A two-dimensional donor in a disc with a magnetic field: hypervirial bounds

In effective atomic units, H = ½(−i∇ + A)² − 1/r acts in the 2D continuum region r < 1.5, with ψ = 0 at r = 1.5. The vector potential A_φ = r describes a uniform field B = 2. States go as e^(imφ). Use moments of the density to locate E, the second level with m = −1, and its force on the wall at r = R = 1.5, meaning −∂E/∂R at fixed potential. Levels are counted within that sector.

Bounds, including intermediate ones, are rounded outwards (lower ones down, upper ones up). Gaps come from the printed numbers.

Here ½(m/r + A_φ)² = 0.5/r² − 1 + ½r². With r = 1.5x and e = 4.5E, u = √r × (radial function) obeys −u″ + Qu = eu, where Q = (3/4)/x² − 3/x − 9/2 + (81/16)x². Let ∫u² dx = 1 and w = u′(1)². For g(0) = 0, the commutator with g∂ + ∂g gives ⟨Dg⟩ = g(1)w, where Dg = ½g‴ + 2(e − Q)g′ − Q′g. So
  g = x: w = 2e + 3⟨1/x⟩ + 9 − (81/4)⟨x²⟩
  g = x²: w = 4e⟨x⟩ − (3/2)⟨1/x⟩ + 9 + 18⟨x⟩ − (243/8)⟨x³⟩
  g = x³: w = 6e⟨x²⟩ + 15⟨x⟩ + 27⟨x²⟩ − (81/2)⟨x⁴⟩
  g = x⁴: w = 8e⟨x³⟩ + (15/2)⟨x⟩ + 21⟨x²⟩ + 36⟨x³⟩ − (405/8)⟨x⁵⟩
  g = x⁵: w = 10e⟨x⁴⟩ + 24⟨x²⟩ + 27⟨x³⟩ + 45⟨x⁴⟩ − (243/4)⟨x⁶⟩
  g = x⁶: w = 12e⟨x⁵⟩ + (105/2)⟨x³⟩ + 33⟨x⁴⟩ + 54⟨x⁵⟩ − (567/8)⟨x⁷⟩
  g = x⁷: w = 14e⟨x⁶⟩ + 96⟨x⁴⟩ + 39⟨x⁵⟩ + 63⟨x⁶⟩ − 81⟨x⁸⟩
  g = x⁸: w = 16e⟨x⁷⟩ + (315/2)⟨x⁵⟩ + 45⟨x⁶⟩ + 72⟨x⁷⟩ − (729/8)⟨x⁹⟩
If Dg > 0 inside and g(1) ≤ 0, the two sides have opposite signs, so no level has that e. Dg is linear in e, so checking two energies excludes all between. The windows below are placed knowing the levels, from local-energy bounds.

g = −12x³ + 57x⁴ − 97x⁵ + 71x⁶ − 19x⁷ has g(1) = 0 and
  x·Dg = e(−72x³ + 456x⁴ − 970x⁵ + 852x⁶ − 266x⁷) + (495/2)x² − 1455x³ + (6321/2)x⁴ − 3360x⁵ + (1659/8)x⁶ + (18783/4)x⁷ − (40257/8)x⁸ + 1539x⁹.
At e = 14 that is (495/2)x² − 2463x³ + (19089/2)x⁴ − 16940x⁵ + (97083/8)x⁶ + (3887/4)x⁷ − (40257/8)x⁸ + 1539x⁹, which stays above 1.4x² on 0 < x < 1, coming closest near x = 0.69.
At e = 20 that is (495/2)x² − 2895x³ + (24561/2)x⁴ − 22760x⁵ + (137979/8)x⁶ − (2497/4)x⁷ − (40257/8)x⁸ + 1539x⁹, which stays above 0.93x² on 0 < x < 1, coming closest near x = 0.76.
This excludes 14 ≤ e ≤ 20.

g = x − 2x² + 12x³ − 484x⁴ + 2579x⁵ − 5684x⁶ + 6249x⁷ − 3410x⁸ + 739x⁹ has g(1) = 0 and
  x·Dg = e(2x − 8x² + 72x³ − 3872x⁴ + 25790x⁵ − 68208x⁶ + 87486x⁷ − 54560x⁸ + 13302x⁹) + 6 − 9x − 3486x² + (208143/4)x³ − (984561/4)x⁴ + 527901x⁵ − (1151595/2)x⁶ + (1043691/4)x⁷ + (390045/2)x⁸ − 446310x⁹ + (1242945/4)x¹⁰ − (299295/4)x¹¹.
At e = 22 that is 6 + 35x − 3662x² + (214479/4)x³ − (1325297/4)x⁴ + 1095281x⁵ − (4152747/2)x⁶ + (8742459/4)x⁷ − (2010595/2)x⁸ − 153666x⁹ + (1242945/4)x¹⁰ − (299295/4)x¹¹, which stays above 0.6 on 0 < x < 1, coming closest near x = 0.56.
At e = 32 that is 6 + 55x − 3742x² + (217359/4)x³ − (1480177/4)x⁴ + 1353181x⁵ − (5516907/2)x⁶ + (12241899/4)x⁷ − (3101795/2)x⁸ − 20646x⁹ + (1242945/4)x¹⁰ − (299295/4)x¹¹, which stays above 0.76 on 0 < x < 1, coming closest near x = 0.26.
This excludes 22 ≤ e ≤ 32.

Local-energy bounds show that the second level is the only one between e = 32 and 65, with the next Δ ≈ 53.2 higher. For each degree of g, linear programs extend chains of excluded windows inwards from those two values until the steps become small, each aimed part of the way to the known level and checked exactly. On what is left, any g with g(1) = 1 puts w between the extremes of Dg.
degree | new windows | e ≥ | e ≤ | gap/Δ | w ≥ | w ≤ | seconds
4 | 0 | 32 | 65 | 0.62 | – | – | 0.05
6 | 0 | 32 | 65 | 0.62 | – | – | 0.07
8 | 0 | 32 | 65 | 0.62 | – | – | 0.1
10 | 5 | 35 | 65 | 0.56 | – | – | 0.2
12 | 17 | 37.6 | 39.3 | 0.032 | 85.5 | 88.8 | 0.7
14 | 16 | 38.382 | 38.472 | 0.0017 | 87.04 | 87.23 | 0.8
16 | 11 | 38.395 | 38.426 | 5.8e-4 | 87.078 | 87.132 | 0.8
The best of these give 8.5322 ≤ E ≤ 8.5392, and the force w/(2R³) = w/6.75 lies between 12.9004 and 12.9085.

The eigenfunction has e ≈ 38.42, ⟨1/x⟩ ≈ 2.703, ⟨x⟩ ≈ 0.5217 and ⟨x²⟩ ≈ 0.3371 (uncertified), so the first relation reads w ≈ 76.84 + 8.11 + 9.00 − 6.83 ≈ 87.1.